Three lower bounds compared for a quadratic-plus-quartic potential in two dimensions

(a) A particle in two dimensions has H = −∇² + V with V = 2r⁴ + 2r² (ħ²/2m = 1). E₀ is its lowest energy with angular momentum ℓ = 1. Bound E₀ by a solvable potential, by a factorization and by Temple's inequality.
(b) As in (a), with ℓ = 2.

Bounds are rounded outwards (lower ones down, upper ones up), and energy variances are rounded up. Gaps, percentages and ratios of misses come from the rounded numbers as printed.

(a) Writing ψ = re^(iθ)f(r) makes f a radial function in 4 dimensions, with ∇²f = f″ + 3f′/r and weight r³.

The harmonic potential V₀ = 49r²/9 has levels eₙ = (7/3)(4n + 4). Since
  V − V₀ + 3/2 = 2r⁴ − 31r²/9 + 3/2 = 2(r² − 31/36)² + 11/648 ≥ 0
min–max gives E₀ ≥ 28/3 − 3/2 = 47/6.

For real W(r), integrating ‖f′ + Wf‖² by parts gives H = A†A + U, with A = d/dr + W and U = V + div W − W², where div W = W′ + 3W/r (it is enough to treat f that vanish near r = 0). As A†A ≥ 0, E₀ ≥ inf U, and a number lies under U if the difference can be written with no negative term. With W = br² + ar, U = (2 − b²)r⁴ − 2abr³ + (2 − a²)r² + 5br + 4a, and inf U is largest near a = 2.05 and b = 0.409. For W = r²/3 + 25r/12,
  div W = 5r/3 + 25/3 and W² = r⁴/9 + 25r³/18 + 625r²/144
  U = 17r⁴/9 − 25r³/18 − 337r²/144 + 5r/3 + 25/3
  U − 122/15 = r(r − 19/20)²(17r/9 + 11/5) + (27/200)(r − 6/5)² + 31r/6000 + 7/1250 ≥ 0
so E₀ ≥ 122/15 > 8.1333.

Let E₁ be the next level in this sector. The harmonic potential V₀ = 9r² has levels eₙ = 3(4n + 4). Since
  V − V₀ + 49/8 = 2r⁴ − 7r² + 49/8 = 2(r² − 7/4)² ≥ 0
min–max gives E₁ ≥ 24 − 49/8 = 143/8. If E₁ ≥ ρ, then (H − E₀)(H − ρ) ≥ 0, so a state of mean energy η < ρ and variance σ² gives Temple's bounds η − σ²/(ρ − η) ≤ E₀ ≤ η.

For f = (1 + 2r²/3)φ with φ = e^(−5r²/3), (H − 8)f = (4r⁶/3 − 110r⁴/27 + 10r²/3)φ. Averaging over the normalized φ², ⟨rⁿ⁺²⟩/⟨rⁿ⟩ = 3(n + 4)/20, so ⟨r²⟩ = 3/5, ⟨r⁴⟩ = 27/50, ⟨r⁶⟩ = 81/125, ⟨r⁸⟩ = 243/250, ⟨r¹⁰⟩ = 2187/1250 and ⟨r¹²⟩ = 45927/12500. Then
  ‖f‖² = ⟨4r⁴/9 + 4r²/3 + 1⟩ = 6/25 + 4/5 + 1 = 51/25
  (f, (H − 8)f) = ⟨8r⁸/9 − 112r⁶/81 − 50r⁴/27 + 10r²/3⟩ = 108/125 − 112/125 − 1 + 2 = 121/125
  ‖(H − 8)f‖² = ⟨16r¹²/9 − 880r¹⁰/81 + 18580r⁸/729 − 2200r⁶/81 + 100r⁴/9⟩ = 20412/3125 − 2376/125 + 1858/75 − 88/5 + 6 = 6536/9375
so η = 8 + (121/125)/(51/25) = 2161/255 and σ² = (6536/9375)/(51/25) − (121/255)² < 0.117. Thus E₀ ≥ 2161/255 − 0.117/(143/8 − 2161/255) > 8.4620.

So 8.4620 ≤ E₀ ≤ 8.4746, a gap of 0.15% of the height above the bottom of the well. Numerically (uncertified) E₀ ≈ 8.47112. On the same scale the lower bounds 7.8333, 8.1333 and 8.4620 miss it by 7.5%, 4.0% and 0.11%, and the upper by 0.041%. Here Temple's inequality comes 0.33782/0.00912 ≈ 37 times closer than the factorization.

(b) Writing ψ = r²e^(2iθ)f(r) makes f a radial function in 6 dimensions, with ∇²f = f″ + 5f′/r and weight r⁵.

The harmonic potential V₀ = 25r²/4 has levels eₙ = (5/2)(4n + 6). Since
  V − V₀ + 113/50 = 2r⁴ − 17r²/4 + 113/50 = 2(r² − 17/16)² + 7/3200 ≥ 0
min–max gives E₀ ≥ 15 − 113/50 = 637/50.

For real W(r), integrating ‖f′ + Wf‖² by parts gives H = A†A + U, with A = d/dr + W and U = V + div W − W², where div W = W′ + 5W/r (it is enough to treat f that vanish near r = 0). With W = br² + ar, U = (2 − b²)r⁴ − 2abr³ + (2 − a²)r² + 7br + 6a, and inf U is largest near a = 2.20 and b = 0.425. For W = 5r²/12 + 9r/4,
  div W = 35r/12 + 27/2 and W² = 25r⁴/144 + 15r³/8 + 81r²/16
  U = 263r⁴/144 − 15r³/8 − 49r²/16 + 35r/12 + 27/2
  U − 131/10 = (r − 6/5)²(263r²/144 + 1075r/432 + 5/18) + 43r³/2160 + 7r²/3600 ≥ 0
so E₀ ≥ 131/10 = 13.1.

The harmonic potential V₀ = 9r² has levels eₙ = 3(4n + 6). Since
  V − V₀ + 49/8 = 2r⁴ − 7r² + 49/8 = 2(r² − 7/4)² ≥ 0
min–max gives E₁ ≥ 30 − 49/8 = 191/8.

For f = φ = e^(−7r²/5), (H − 84/5)f = (2r⁴ − 146r²/25)φ. Averaging over the normalized φ², ⟨rⁿ⁺²⟩/⟨rⁿ⟩ = 5(n + 6)/28, so ⟨r²⟩ = 15/14, ⟨r⁴⟩ = 75/49, ⟨r⁶⟩ = 1875/686 and ⟨r⁸⟩ = 28125/4802. Then
  (f, (H − 84/5)f) = ⟨2r⁴ − 146r²/25⟩ = 150/49 − 219/35 = −783/245
  ‖(H − 84/5)f‖² = ⟨4r⁸ − 584r⁶/25 + 21316r⁴/625⟩ = 56250/2401 − 21900/343 + 63948/1225 = 707202/60025
so η = 84/5 − 783/245 = 3333/245 and σ² = 707202/60025 − (783/245)² < 1.57. Thus E₀ ≥ 3333/245 − 1.57/(191/8 − 3333/245) > 13.451.

So 13.451 ≤ E₀ ≤ 13.605, a gap of 1.1% of the height above the bottom of the well. Numerically (uncertified) E₀ ≈ 13.5458. On the same scale the lower bounds 12.740, 13.100 and 13.451 miss it by 5.9%, 3.3% and 0.70%, and the upper by 0.44%. Here Temple's inequality comes 0.4458/0.0948 ≈ 4.7 times closer than the factorization.